Bottom of the lowest band, from local energies, in a one-dimensional lattice without a centre of inversion

A particle in the infinite continuum has H = −∇² + V, where

V = −3 C₁ − 2 C₂ − C₃
C₁ = sin x
C₂ = sin 2x
C₃ = sin 3x

Here x is the position times the lattice's wave number b, and energies are in units of ħ²b²/2m. Bound the least energy E₀, which is measured from V's mean.

Bounds are rounded outwards (lower ones down, upper ones up). Percentages come from the printed numbers.

Term by term V ≥ −(3×1 + 2×1 + 1×1) = −6, and subdividing the cell proves V ≥ v = −4.83. To improve on E₀ ≥ −4.83, write H = (∇ + ∇S)†·(∇ + ∇S) + ε, with S real and periodic. Here ε = V + ∇²S − |∇S|² is the local energy of exp(−S). The first term is nonnegative and annihilates exp(−S), so min ε ≤ E₀ ≤ max ε (Barta).

Build S from C₁, C₂ and C₃. Each symmetrized wave C below has −∇²C = tC, so its coefficient in ∇Cᵢ·∇Cⱼ is that in CᵢCⱼ times (tᵢ + tⱼ − t)/2.

wave | t | size at most
C₁ | 1 | 1
C₂ | 4 | 1
C₃ | 9 | 1
C₄ = cos x | 1 | 1
C₅ = cos 2x | 4 | 1
C₆ = cos 3x | 9 | 1
C₇ = cos 4x | 16 | 1
C₈ = cos 5x | 25 | 1
C₉ = cos 6x | 36 | 1

C₁² = 1/2 − (1/2) C₅, so |∇C₁|² = 1/2 + (1/2) C₅
C₁C₂ = (1/2) C₄ − (1/2) C₆, so ∇C₁·∇C₂ = C₄ + C₆
C₁C₃ = (1/2) C₅ − (1/2) C₇, so ∇C₁·∇C₃ = (3/2) C₅ + (3/2) C₇
C₂² = 1/2 − (1/2) C₇, so |∇C₂|² = 2 + 2 C₇
C₂C₃ = (1/2) C₄ − (1/2) C₈, so ∇C₂·∇C₃ = 3 C₄ + 3 C₈
C₃² = 1/2 − (1/2) C₉, so |∇C₃|² = 9/2 + (9/2) C₉

For S = s₁C₁ + s₂C₂ + s₃C₃, ε has mean −0.5 s₁² − 2 s₂² − 4.5 s₃², and its terms include C₁ times −3 − s₁, C₂ times −2 − 4 s₂ and C₃ times −1 − 9 s₃.

The coefficients −3, −0.5 and −1/9 would make ∇²S cancel V. Tuned for a term-by-term estimate, S = −0.34 C₂ − 0.11 C₃ gives
ε = −0.28565 − 3 C₁ − 0.64 C₂ − 0.01 C₃ − 0.2244 C₄ − 0.2312 C₇ − 0.2244 C₈ − 0.05445 C₉.
The waves add up to at most 4.385 in size, so E₀ ≥ −4.68.

Tuned for the true minimum, S = −0.32 C₁ − 0.43 C₂ − 0.034 C₃ gives
ε = −0.426202 − 2.68 C₁ − 0.28 C₂ − 0.694 C₃ − 0.36292 C₄ − 0.08384 C₅ − 0.2752 C₆ − 0.40244 C₇ − 0.08772 C₈ − 0.005202 C₉.
At x = π/2, ε ≈ −2.73, and subdivision proves −2.79 ≤ ε ≤ 2.7 everywhere.

Since min ε is concave in S, it can be maximized numerically, and then proved by subdivision. The listed waves join S in order of their terms' sizes in the last ε above. The shortfall is measured from the upper end of −2.448751 ≤ E₀ ≤ −2.448750, which Ritz's method and a Schur complement give in 53 fully symmetric functions (the ground state is positive, so it has that symmetry).

waves in S | rounded coefficients of C₁, C₂, C₃ | E₀ ≥ | relative shortfall | time
C₁, C₂ and C₃ | −0.33, −0.44, −0.034 | −2.79 | 14% | 26 ms
+ C₄, C₇ | −1.2, −0.19, −0.07 | −2.520 | 2.9% | 19 ms
+ C₅, C₆, C₈, C₉ | −1.9, −0.11, 0.01 | −2.4498 | 0.043% | 37 ms
+ 9 more from the previous row's ε | −1.9, −0.11, 0.01 | −2.44908 | 0.013% | 0.1 s

Second-order perturbation theory gives −3²×(1/2)/1 − 2²×(1/2)/4 − 1²×(1/2)/9 ≈ −5.056, which is provably too low, by about 106% of |E₀|.

Scale V by λ, and compare the first row's bound and relative shortfall with those of the Schur complement on the 7 functions of least t, which lowers λV among the rest to a floor proved afresh for each λ. Barta's bounds use the unrounded coefficients.

λ | E₀ at most | floor of λV | rounded coefficients in S | Barta | Schur
0.25 | −0.277416 | −1.21 | −0.30, −0.12, −0.023 | −0.461 (66%) | −0.277448 (0.012%)
1 | −2.448750 | −4.83 | −0.33, −0.44, −0.034 | −2.79 (14%) | −2.4572 (0.35%)
4 | −14.03 | −19.4 | −0.41, −1.1, −0.07 | −14.45 (3.0%) | −14.95 (6.6%)
16 | −66.21 | −77.3 | −0.68, −2.3, −0.15 | −66.68 (0.71%) | −82.5 (25%)

Barta's bound is the higher only at λ = 4 and 16.